The low levels of LiH₇⁹⁺ as a centred hexagonal pyramid

Nucleus 1 (charge 1) is at (0,0,0); nuclei 2–7 (charge 1) are at height z = 0, 2 from the z axis, at azimuths 0°, 60°, …, 300°; nucleus 8 (charge 3) is at (0,0,1.2). They are held fixed. An electron in ℝ³, at distances r₁, …, r₈ from them, has H = −½Δ − 1/r₁ − … − 1/r₇ − 3/r₈ in atomic units. Which levels lie below −3.25125, and in what order?

Bounds are rounded outwards (lower ones down, upper ones up). Gaps come from the printed bounds, as does the estimate's percentage error, which is rounded down.

The point group C₆v makes the sites within {2–7} equivalent. Its 6 symmetry sectors are named here by a function that belongs to each, about the centroid, (s) being the invariant one and φ the azimuth; (x,y) and (xy) are 2-fold. The second level of (s) is called 2(s). One s orbital on each of the 8 sites spans 3×(s), (x,y), (xy) and (cos 3φ), and the 24 p orbitals span 4×(s), 5×(x,y), 3×(xy), 2×(cos 3φ), (sin 3φ) and (sin 6φ).

Charge 3 alone has shells at −9/2, −9/8 and −1/2, and the others add −3.41 at its site. First-order perturbation theory within each shell is uncertified, and its states needn't resemble the true ones. Matched to each sector's levels by rank, it puts 1(s) near −7.903, 2(s) near −4.903, 1(x,y) near −4.206, 3(s) near −3.535, 2(x,y) near −2.795, 4(s) near −2.704, 1(xy) near −2.669 and 5(s) near −2.505.

By Birman–Schwinger, the levels below −(2.55)²/2 are as many as the eigenvalues above 2.55 of Σ ZᵢPᵢₙ/n, where Zᵢ is site i's charge and Pᵢₙ projects on its shell n of Sturmians (hydrogen orbitals with exponent 2.55) in the inner product of −½Δ + 3.25125. Past shell N, replacing 1/n by 0 can only lower that count, and by 1/(N+1) only raise it. The larger count is finite once 10/(N+1) < 2.55, from N = 3 on. Interval arithmetic gives these numbers of levels in each sector, and of states in all:
N | (s) | (x,y) | (xy) | others | states | time
2 | ≥1 | ≥0 | ≥0 | ≥0 | ≥1 | 10 ms
3 | 2–17 | 0–14 | 0–12 | 0–12 | 2–81 | 30 ms
4 | 2–6 | 1–3 | 0–2 | 0–1 | 4–17 | 40 ms
6 | 3–5 | 1–2 | 1 | 0–1 | 7–12 | 70 ms
8 | 4–5 | 2 | 1 | 0 | 10–11 | 0.2 s
12 | 5 | 2 | 1 | 0 | 11 | 2.5 s
So exactly 11 states, not counting spin, lie below −3.25125.

Moving the exponent from 2.55 until a count changes encloses each level E.
level | N=4 (0.3 s) | N=8 (0.8 s) | N=13 (7.8 s) | functions | last gap/(−E)
1(s) | [−9.86, −5.93] | [−8.24, −7.57] | [−8.03, −7.84] | 695 | 2%
2(s) | [−5.76, −4.10] | [−5.34, −5.15] | [−5.282, −5.236] | 695 | 0.9%
3(s) | [−4.59, −2.94] | [−4.117, −4.036] | [−4.096, −4.080] | 695 | 0.4%
4(s) | [−4.37, −2.36] | [−3.62, −3.38] | [−3.505, −3.451] | 695 | 2%
5(s) | [−3.98, −2.08] | [−3.42, −3.19] | [−3.381, −3.331] | 695 | 2%
1(x,y) | [−4.94, −3.59] | [−4.630, −4.594] | [−4.6211, −4.6153] | 1095 | 0.1%
2(x,y) | [−4.26, −2.30] | [−3.607, −3.507] | [−3.586, −3.571] | 1095 | 0.4%
1(xy) | [−4.26, −2.56] | [−3.744, −3.675] | [−3.728, −3.717] | 1083 | 0.3%
Of 17 pairs of levels in different sectors, these columns order 3, 16 and 17. N = 13 proves 1(s) < 2(s) < 1(x,y) < 3(s) < 1(xy) < 2(x,y) < 4(s) < 5(s).

The first excitation, to 2(s), costs between 2.55 and 2.80. The first-order estimate wrongly puts 2(x,y) below 1(xy) and 4(s) below 1(xy). The estimate −2.669 for 1(xy) is at least 28% too high.

With all lengths times 0.5, N = 13 gives 1(s) in [−11.535, −11.495], 2(s) in [−7.601, −7.570], 1(x,y) in [−7.2710, −7.2667], 3(s) in [−5.798, −5.787], 1(xy) in [−5.1011, −5.0952], 2(x,y) in [−4.5912, −4.5884], 4(s) in [−4.5429, −4.5382] and 5(s) in [−4.065, −4.032]. So these levels have the same order at both sizes.